Weighted cluster bounds for the two-orbital Kanamori model on the honeycomb lattice at n = 2

Spin-½ electrons move on an infinite two-dimensional lattice with sites A and B in each cell. Each site i also has a second orbital, labelled i′. Each cell's bonds, with the far end's cell offset in brackets, are A–B, B–A(1,0), B–A(0,1). Each site has three bonds.

  H = Σ_bonds [−t T_ij − t′ T_i′j′] + Σ_sites [(U/2) q_i² + (U₂/2) q_i′² + U′ q_i q_i′ − J_H(2 S_i·S_i′ + (1/2) q_i q_i′ − P_ii′)],

with T_ij = Σ_σ (c†_iσ c_jσ + h.c.), q_i = n_i − 1, S_i the spin at i and P_ij = c†_i↑ c†_i↓ c_j↓ c_j↑ + h.c. Here t = 1, t′ = 0.5, U = 2, U₂ = 2, U′ = 1 and J_H = 0.5. There are n = 2 electrons per site, or 4 per cell, and e is the ground-state energy per site. How well do clusters of 2 to 4 sites bound e from below?

Bounds are rounded outwards (lower ones down, upper ones up), and levels are rounded down unless marked “about”. Unless stated otherwise, gaps and percentages come from the printed numbers.

Single bonds. Sharing each site's terms equally among its bonds writes H as a sum of two-site operators h.
  3 per cell: h = −T_12 − 0.5 T_1′2′ + (1/3)(q_1² + q_1′² + q_2² + q_2′²) + 0.25(q_1 q_1′ + q_2 q_2′) − (1/3)(S_1·S_1′ + S_2·S_2′) + (1/6)(P_11′ + P_22′). With N = 0 to 8 electrons the lowest levels are 11/6, 0.25, −1.0342, −1.8751, −2.4393, −1.8751, −1.0342, 0.25 and 11/6.
The minima add, so e ≥ 3 × (−2.4393)/2 ≥ −3.6590.

Upper bounds come from trial states. Uncorrelated sites, filled at random so as to minimize just the on-site terms, have energy −0.25. A Hartree–Fock state (local spins up to 0.37 per orbital, hardly any net spin) gives e ≤ −1.4578. Separate strips holding 13/15 of the bonds, in matrix-product states of bond dimension 50, give e ≤ −1.1508. A gap is the distance from a lower bound to −1.4578, relative to the energy −0.25 + 1.4578 = 1.2078 gained over the uncorrelated sites.

Anderson's clusters. Averaging a ground state over the lattice's symmetries keeps its energy and gives equivalent terms equal means. All sites are equivalent. So if a cluster operator h has the same total coefficient, for each type of term, as one cell of H, then 2e = ⟨h⟩, which is at least the lowest level λ of h over all sectors of particle number and Sᶻ. Particle–hole symmetry makes a chemical potential unnecessary. A cluster's means refer to the lowest state of h, or to a mixture if there are several. The table gives the lower bound on e when each total is shared equally, and when the shares are optimized. Sites are named by position, so B10 is site B of cell (1,0).
row | sites | shape | bonds | largest sector | equal weights | optimized | gap | seconds
(a) | A00 B00 A01 | path | 2 | 400 | −2.5359 | −2.3964 | 78% | 0.3
(b) | A00 B00 A01 A10 | star | 3 | 4900 | −2.1241 | −1.8589 | 33% | 19

Number the sites as listed, from 1. Row (a) has bonds 12 23. In its certificate, h is the sum over rows of the coefficient times the average of the operators.
operators | equal share | mean at equal shares (uncertified) | optimized coefficient, rounded
q_i², total 2:
  q_1², q_3² | 2/3 | 0.29 | 0
  q_2² | 1/3 | 0.43 | 2
q_i′², total 2:
  q_1′², q_3′² | 2/3 | 0.23 | 0.26
  q_2′² | 1/3 | 0.35 | 1.74
q_i q_i′, total 1.5:
  q_1 q_1′, q_3 q_3′ | 2/3 | −0.02 | 0.28
  q_2 q_2′ | 1/3 | −0.03 | 1.22
S_i·S_i′, total −2:
  S_1·S_1′, S_3·S_3′ | 2/3 | 0.11 | 0
  S_2·S_2′ | 1/3 | 0.03 | −2
P_ii′, total 1:
  P_11′, P_33′ | 2/3 | −0.01 | 0
  P_22′ | 1/3 | −0.02 | 1
The terms that leave no choice add −3(T_12 + T_23)/2 − 1.5(T_1′2′ + T_2′3′)/2.
With 0, 1, 2, … electrons the lowest levels are about 5.50, 1.20, −1.64, −3.60, −4.65, −4.793, −4.793, −4.793, −4.65, −3.60, −1.64, 1.20, 5.50. The proved minimum gives e ≥ −4.7934/2 = −2.3967. A separate certificate, not shown, has less rounded coefficients, and its own minimum over all particle numbers gives −2.3964. Equal weights let ⟨q_2²⟩ exceed ⟨q_1²⟩ by 0.14, and the optimum brings both to about 0.38.

Reweighting (a) gains 0.1395, or 13% of its gap at equal weights. By the unrounded bounds of separate runs, reweighting only q_i² with q_i′² gives 57% of that gain, only S_i·S_i′ gives 32%, only q_i q_i′ gives 1% and only P_ii′ gives under 1%. Reweighting all but q_i² with q_i′² gives 33%, all but S_i·S_i′ gives 83%, all but q_i q_i′ gives 91% and all but P_ii′ gives 94%.

The gap 0.9386 of (a) splits among the terms of H by the difference of their uncertified means:
term | coefficient per site | mean in the bound | in the best trial state | part of the gap
T_ij | −1.5 | 1.357 | 0.976 | 0.572
T_i′j′ | −0.75 | 1.281 | 0.745 | 0.402
q_i² | 1 | 0.384 | 0.416 | 0.032
q_i′² | 1 | 0.306 | 0.225 | −0.081
q_i q_i′ | 0.75 | −0.039 | 0.000 | 0.029
S_i·S_i′ | −1 | 0.050 | 0.076 | −0.026
P_ii′ | 0.5 | −0.022 | 0.000 | 0.011

Result: −1.8589 ≤ e ≤ −1.4578, a gap of 33%. The lower bound comes from row (b), by a separate certificate that is not shown.